Zero-point energy of ¹³³Cs⁹Be from local energies

The ²Σ⁺ state of ¹³³Cs⁹Be, not rotating and with electron spin ignored, is modelled in cm⁻¹ on the whole line by

H = −2.417 d²/dx² + V, V = 1511y² + 90y³ + 30y⁴, y = 1 − e⁻ˣ < 1.

Here x = 1.1(r − 3.842) for a bond length r in Å, and the reduced mass 8.4399 u gives the kinetic coefficient K = 2.417. V was fitted to B3LYP/def2-TZVPP energies from 3.39 to 4.78 Å (rms error 0.6 cm⁻¹ about its unrounded minimum) and made to keep a single well outside that range; the rounded numbers define H.

Enclose the lowest eigenvalue E₀, and test the spectroscopic formulas for ¹³³Cs⁹Be against it. All claims are about this model, not about experiment.

Bounds, including any figure marked "at least", are rounded outwards (lower ones down, upper ones up). Slacks and percentages come from the printed numbers.

Expanding, V = 1511(x² − 0.9404x³ + 0.5138x⁴ + …). Perturbation theory then gives levels Y₀₀ + ωₑ(v + ½) − ωₑxₑ(v + ½)², with ωₑ = 2√(2.417·1511) = 120.864999, ωₑxₑ = 2.145150 and Dunham's constant Y₀₀ = −0.001876.

A Morse curve D(y − η)² has levels (2v + 1)√(KD)(1 − η) − K(v + ½)². With D = 1446.4 and η = −0.00151, V minus that curve is about −0.003298 − 4.368y + 64.6y² + 90y³ + 30y⁴, which is at least −0.074 (lowest at y = 0.032). So

E₀ ≥ √(2.417·1446.4)·1.00151 − 2.417/4 − 0.074 ≥ 58.53.

For A = d/dx + W(y), H = K A†A + U with U = V − KW² + K(1 − y)dW/dy, so E₀ ≥ min U. A linear W repeats the Morse comparison. A term wy² in W would cancel the 90y³ at w ≈ 0.745, and keeps U bounded below for |w| < √(30/2.417) = 3.52. Take

W = −0.47024 + 24.997y + 0.743y²,
U ≈ 59.8833 − 0.004402y − 1.165y² + 0.2192y³ + 28.67y⁴.

U has minima 59.8714 at y = −0.145 and 59.8714 at y = 0.141, so E₀ ≥ 59.871. That removes 98% of the Morse bound's slack. It is still 0.023 under the best upper bound below, 59.8940531. In an uncertified grid solution the discarded K⟨A†A⟩ accounts for 2.6×10⁻⁵ cm⁻¹, and the rest is the mean of U above the bound.

From above, take φ = exp(−24.54x − 25e⁻ˣ). Integrating by parts, 50⟨yⁿ⁺¹⟩ = (0.92 − n)⟨yⁿ⟩ + n⟨yⁿ⁻¹⟩, so ⟨y⟩ = 0.01840, ⟨y²⟩ = 0.01997056, ⟨y³⟩ = 0.0003046 and ⟨y⁴⟩ = 0.001186. The kinetic energy is 2.417·24.54/2, and

E₀ ≤ ⟨H⟩ ≈ 29.65659 + 30.17552 + 0.02742 + 0.03557, at most 59.8951.

The local energy Hφ/φ ≈ 59.914 − 4.834y + 0.375y² + 90y³ + 30y⁴ has variance σ² = 0.35854. Also V ≥ 1450(y + 0.004)² − 0.6, which puts E₁ above 172.2. Temple's inequality, E₀ ≥ ⟨H⟩ − σ²/(E₁ − ⟨H⟩), then lowers ⟨H⟩ by 0.35854/(172.2 − 59.8951) ≈ 0.00319, to E₀ ≥ 59.8918.

Now multiply φ by a polynomial F(y). Any positive ψ gives Barta's bound E₀ ≥ min Hψ/ψ, which is the factorization with W = −ψ′/ψ; a linear program chooses F for it. Temple's bound uses the F of lowest energy (Ritz's). Each slack is the distance below 59.8940531, relative to the anharmonic shift |E₀ − ωₑ/2| = 0.538.

degree ≤ | Barta | slack | Temple | slack | Ritz (upper) | time
0 | −183.64 | 45300% | 59.8918 | 0.42% | 59.8951 | 200 ms
2 | 59.18 | 133% | 59.8920 | 0.38% | 59.89505 | 400 ms
4 | 59.804 | 17% | 59.894021 | 0.0060% | 59.8940601 | 500 ms
6 | 59.8897 | 0.81% | 59.8940528 | 5.6×10⁻⁵% | 59.8940531 | 700 ms
8 | 59.89389 | 0.030% | 59.8940530 | 1.9×10⁻⁵% | 59.8940531 | 1.2 s

Barta's certificate for degree ≤ 6 is F = 1 + 0.010627y + 0.0053y² − 0.2425y³ − 0.246y⁴ − 0.172y⁵. Its local energy dips to 59.88994 at y = −0.302, 59.88971 at y = −0.029 and 59.88975 at y = 0.203, while φ has an rms width of 0.14 in y. Sturm's theorem shows that neither F nor (H − 59.8897)(Fφ)/φ has a root with y ≤ 1.

Barta's bound passes Temple's for φ alone at degree 8. For ¹³³Cs⁹Be the best enclosure is 59.8940530 ≤ E₀ ≤ 59.8940531 cm⁻¹. Hence ωₑ/2 = 60.432 is too high by at least 0.53, ωₑ/2 − ωₑxₑ/4 = 59.89621 is too high by at least 0.0021 and ωₑ/2 − ωₑxₑ/4 + Y₀₀ = 59.894336 is too high by at least 0.00028.

Gaps and ratios use the printed bounds unless stated. Intermediate decimals and uncertified values are each rounded from full precision. The final lower bound is the table's at degree 8, and the worked certificates are lower rungs.